Rotating before bounding: five Pauli strings on two qubits

Each site has a spin ½ with Pauli matrices X, Y, Z, and a string is a product of these. Enclose the lowest eigenvalue E₀ of
  (a) H = −4X₁X₂ + 4Z₁X₂ − 2X₁Z₂ + 3Z₁Z₂ − X₁Y₂
  (b) H = 2X₁X₂ − 2Z₁X₂ − 2X₁Z₂ + 2Z₁Z₂ + X₁Y₂
  (c) H = −2X₁X₂ + Z₁X₂ + 3X₁Z₂ − 2Z₁Z₂ − 3X₁Y₂

Bounds, including intermediate ones, are rounded outwards (lower ones down, upper ones up). Percentages come from the rounded numbers as printed.

(a) A sum Σ aP of mutually anticommuting strings squares to Σ a², so it is at least −√(Σ a²). Splitting the terms into such groups,
  −4X₁X₂ − 2X₁Z₂ − X₁Y₂ ≥ −√(16 + 4 + 1) = −√21
  4Z₁X₂ + 3Z₁Z₂ ≥ −√(16 + 9) = −5
and E₀ ≥ −5 − √21 ≥ −9.5826.

A unitary U = exp(iθG/2) keeps the spectrum but changes this bound, so G and θ can be chosen to improve it. A string P that anticommutes with G becomes U†PU = cP + i·sPG, where c = cos θ and s = sin θ. G = Y₁ with c = 0.6, s = −0.8 sends
  −4X₁X₂ → −2.4X₁X₂ − 3.2Z₁X₂, 4Z₁X₂ → 2.4Z₁X₂ − 3.2X₁X₂, −2X₁Z₂ → −1.2X₁Z₂ − 1.6Z₁Z₂, 3Z₁Z₂ → 1.8Z₁Z₂ − 2.4X₁Z₂, −X₁Y₂ → −0.6X₁Y₂ − 0.8Z₁Y₂
and gives H′ = −5.6X₁X₂ − 0.8Z₁X₂ − 3.6X₁Z₂ + 0.2Z₁Z₂ − 0.6X₁Y₂ − 0.8Z₁Y₂.

Grouping again,
  −5.6X₁X₂ − 3.6X₁Z₂ − 0.6X₁Y₂ ≥ −6.685
  −0.8Z₁X₂ + 0.2Z₁Z₂ − 0.8Z₁Y₂ ≥ −1.149
so E₀ ≥ −7.834.

For an upper bound, use the original H and take the state (unnormalized, with Z = 1 on ↑):
  (1 + i)|↑↑⟩ − 4|↑↓⟩ + (−3 + 2i)|↓↑⟩ + i|↓↓⟩ on sites 1 and 2, with ⟨X₁X₂⟩ = 13/16, ⟨X₁Y₂⟩ = 9/16, ⟨X₁Z₂⟩ = −1/16, ⟨Z₁X₂⟩ = −3/8, ⟨Z₁Z₂⟩ = −13/16
This gives ⟨H⟩ = −4·(13/16) + 4·(−3/8) − 2·(−1/16) + 3·(−13/16) − 9/16 = −61/8 = −7.625.

Hence −7.834 ≤ E₀ ≤ −7.625, a gap of 2.7% of the trial energy's depth below the spectrum's mean (at 0). Numerically (uncertified) E₀ ≈ −7.6685, so the lower bound has 79% of the slack.

(b) Grouping the terms,
  2X₁X₂ − 2X₁Z₂ + X₁Y₂ ≥ −√(4 + 4 + 1) = −3
  −2Z₁X₂ + 2Z₁Z₂ ≥ −√(4 + 4) = −2√2
and E₀ ≥ −3 − 2√2 ≥ −5.8285.

G = Y₁ with c = 0.6, s = 0.8 sends
  2X₁X₂ → 1.2X₁X₂ − 1.6Z₁X₂, −2Z₁X₂ → −1.2Z₁X₂ − 1.6X₁X₂, −2X₁Z₂ → −1.2X₁Z₂ + 1.6Z₁Z₂, 2Z₁Z₂ → 1.2Z₁Z₂ + 1.6X₁Z₂, X₁Y₂ → 0.6X₁Y₂ − 0.8Z₁Y₂
and gives H′ = −0.4X₁X₂ − 2.8Z₁X₂ + 0.4X₁Z₂ + 2.8Z₁Z₂ + 0.6X₁Y₂ − 0.8Z₁Y₂.

Grouping again,
  −0.4X₁X₂ + 0.4X₁Z₂ + 0.6X₁Y₂ ≥ −0.825
  −2.8Z₁X₂ + 2.8Z₁Z₂ − 0.8Z₁Y₂ ≥ −4.04
so E₀ ≥ −4.865.

For an upper bound, use the original H and take the state:
  (2 − 3i)|↑↑⟩ + (−2 − 7i)|↑↓⟩ + 7|↓↑⟩ + (−3 + 3i)|↓↓⟩ on sites 1 and 2, with ⟨X₁X₂⟩ = −58/133, ⟨X₁Y₂⟩ = −104/133, ⟨X₁Z₂⟩ = 58/133, ⟨Z₁X₂⟩ = 4/7, ⟨Z₁Z₂⟩ = −71/133
This gives ⟨H⟩ = 2·(−58/133) − 2·(4/7) − 2·(58/133) + 2·(−71/133) − 104/133 = −90/19 ≤ −4.7368.

Hence −4.865 ≤ E₀ ≤ −4.7368, a gap of 2.7% of the trial energy's depth below the spectrum's mean (at 0). Numerically E₀ ≈ −4.7599, so the lower bound has 82% of the slack.

(c) Grouping the terms,
  −2X₁X₂ + 3X₁Z₂ − 3X₁Y₂ ≥ −√(4 + 9 + 9) = −√22
  Z₁X₂ − 2Z₁Z₂ ≥ −√(1 + 4) = −√5
and E₀ ≥ −√5 − √22 ≥ −6.9265.

G = Y₁ with c = 0.96, s = −0.28 sends
  −2X₁X₂ → −1.92X₁X₂ − 0.56Z₁X₂, Z₁X₂ → 0.96Z₁X₂ − 0.28X₁X₂, 3X₁Z₂ → 2.88X₁Z₂ + 0.84Z₁Z₂, −2Z₁Z₂ → −1.92Z₁Z₂ + 0.56X₁Z₂, −3X₁Y₂ → −2.88X₁Y₂ − 0.84Z₁Y₂
and gives H′ = −2.2X₁X₂ + 0.4Z₁X₂ + 3.44X₁Z₂ − 1.08Z₁Z₂ − 2.88X₁Y₂ − 0.84Z₁Y₂.

Grouping again,
  −2.2X₁X₂ + 3.44X₁Z₂ − 2.88X₁Y₂ ≥ −4.997
  0.4Z₁X₂ − 1.08Z₁Z₂ − 0.84Z₁Y₂ ≥ −1.426
so E₀ ≥ −6.423.

For an upper bound, use the original H and take the state:
  7|↑↑⟩ + (−1 + 2i)|↑↓⟩ + (−2 + 2i)|↓↑⟩ + (2 + 7i)|↓↓⟩ on sites 1 and 2, with ⟨X₁X₂⟩ = 8/23, ⟨X₁Y₂⟩ = 94/115, ⟨X₁Z₂⟩ = −52/115, ⟨Z₁X₂⟩ = −34/115, ⟨Z₁Z₂⟩ = 89/115
This gives ⟨H⟩ = −2·(8/23) − 34/115 + 3·(−52/115) − 2·(89/115) − 3·(94/115) = −146/23 ≤ −6.3478.

Hence −6.423 ≤ E₀ ≤ −6.3478, a gap of 1.2% of the trial energy's depth below the spectrum's mean (at 0). Numerically E₀ ≈ −6.3690, so the lower bound has 72% of the slack.